Bounds on the addition energy of a seven-site cluster with 14 bonds in the Hubbard model

The seven sites have one orbital each, and the 14 bonds are 1–2–…–7, 1–7, 2–4, 2–5, 2–6, 3–7, 4–6, 4–7 and 5–7. The Hamiltonian is H = −t Σ hᵢⱼ + U Σ nᵢ↑nᵢ↓, where hᵢⱼ = Σσ (c†ᵢσ cⱼσ + h.c.) hops along a bond. Here t = 1 and U = 2, so energies are in units of t.

E(N) is the lowest energy of this finite lattice model with N electrons and any spin. We bound Δ = E(7) + E(5) − 2E(6).

Bounds are rounded outwards (lower ones down, upper ones up). Differences and percentages come from the printed numbers.

The one-electron levels are −4.2282, −0.5174, −0.2537, 0, 1, 1.3703 and 2.6291, so six free electrons close a shell below a gap of 0.2537. Site by site, the frontier orbitals are (0.55, 0.07, −0.69, −0.32, 0.23, 0.23, 0.07) at −0.2537 and (0, 0.71, 0, 0, 0, 0, −0.71) at 0.

energy | N = 5 | N = 6 | N = 7 | second difference
free electrons | −9.7449 | −9.9986 | −9.9986 | 0.2537
least interaction energy | 0 | 0 | 0 | 0
best determinant found (upper bounds) | −8.240 | −7.562 | −6.520 | 0.364
Lanczos vector (upper bounds) | −8.367 | −7.828 | −6.879 | 0.410

The Lanczos vectors have spins 1/2, 0 and 1/2. To prove Δ > 0, lower bounds on E(5) and E(7) must add up to more than 2×(−7.828) = −15.656. For each N we minimize ⟨H⟩ over moments for which ⟨A†B⟩ is a positive semidefinite matrix and ⟨A†(Σnᵢ − N)⟩ = 0, averaging over the four permutations of the sites that preserve H, and verify the dual solution in interval arithmetic. For N = 5 and 7 every multiplet has a member with total Sᶻ = ½, so that is fixed too. At odd N, operators that lead to an impossible sector are set to annihilate the state. Rung 0 draws A and B from 1, cᵢσ, nᵢ, nᵢ↑nᵢ↓, cᵢ↑cᵢ↓ and the spins Sᵢ, and each later rung adds a family, all together with adjoints, spin-rotated images and i ↔ j.

rung | added | most moments | seconds | E(5) ≥ | E(6) ≥ | E(7) ≥ | Δ ≥ | Δ ≤
0 | – | 165 | 0.2 | −9.691 | −9.691 | −9.187 | −3.222 | 4.136
1 | nᵢ↓cᵢ↑ on the 7 sites | 233 | 0.2 | −8.900 | −8.428 | −7.353 | −0.597 | 1.610
2 | Sᶻᵢcⱼ↑ + S⁻ᵢcⱼ↓ on the 14 bonds | 674 | 1.1 | −8.570 | −8.037 | −7.005 | 0.081 | 0.828
3 | Sᶻᵢcₖ↑ + S⁻ᵢcₖ↓ on the 7 pairs i, k two bonds apart | 1071 | 3.0 | −8.450 | −7.918 | −6.925 | 0.281 | 0.590
4 | c†ᵢσ cⱼσ′ and cᵢσ cⱼσ′ on the 14 bonds | 1388 | 5.4 | −8.433 | −7.908 | −6.919 | 0.304 | 0.570
5 | c†ⱼ↓cᵢ↑cᵢ↓ on the 14 bonds | 1991 | 11 | −8.412 | −7.884 | −6.900 | 0.344 | 0.522
6 | nᵢcⱼ↑ on the 14 bonds | 2784 | 23 | −8.403 | −7.872 | −6.892 | 0.361 | 0.498

Rung 2 is the first to prove Δ > 0. By the last, six electrons are favoured over both 5 and 7 for every chemical potential between −7.828 + 8.403 = 0.575 and −6.892 + 7.828 = 0.936. From rung 3 on, the interaction provably widens the free gap of 0.2537. The last brackets on the three energies are 0.036, 0.044 and 0.013 wide, which makes that on Δ 0.137 wide, or 33% of the trial states' |Δ|.

Rung 6 gives these bounds when it is told less about the sector.

rung 6 with | E(5) ≥ | E(6) ≥ | E(7) ≥ | Δ ≥ | Δ ≤
no condition on Sᶻ | −8.409 | −7.872 | −6.901 | 0.346 | 0.498
only ⟨Σnᵢ⟩ = N | −8.411 | −7.874 | −6.902 | 0.343 | 0.502

These are some of the last rung's uncertified moments, with the symmetry-averaged trial states' in brackets.

moment | N = 5 | N = 6 | N = 7
⟨n₁⟩ | 0.831 (0.809) | 1.006 (1.043) | 1.345 (1.355)
⟨n₂⟩ | 0.809 (0.852) | 0.904 (0.905) | 0.972 (0.969)
⟨n₃⟩ | 0.788 (0.767) | 1.006 (0.996) | 1.155 (1.158)
⟨n₄⟩ | 0.517 (0.511) | 0.617 (0.581) | 0.900 (0.898)
⟨n₅⟩ | 0.623 (0.605) | 0.782 (0.785) | 0.828 (0.825)
Σ⟨nᵢ↑nᵢ↓⟩ | 0.394 (0.402) | 0.727 (0.760) | 1.262 (1.284)

Around other electron numbers, rung 5 gives:

N | E(N) ≥ | E(N) ≤ | Δ ≥ | trial Δ | Δ ≤
2 | −8.181 | −8.180 | – | – | –
3 | −8.547 | −8.546 | 0.214 | 0.227 | 0.229
4 | −8.697 | −8.685 | 0.411 | 0.457 | 0.481
5 | −8.412 | −8.367 | 0.153 | 0.221 | 0.311
6 | −7.884 | −7.828 | 0.344 | 0.410 | 0.522
7 | −6.900 | −6.879 | 0.442 | 0.514 | 0.556
8 | −5.432 | −5.416 | 0.341 | 0.372 | 0.404
9 | −3.591 | −3.581 | 0.607 | 0.630 | 0.650
10 | −1.123 | −1.116 | – | – | –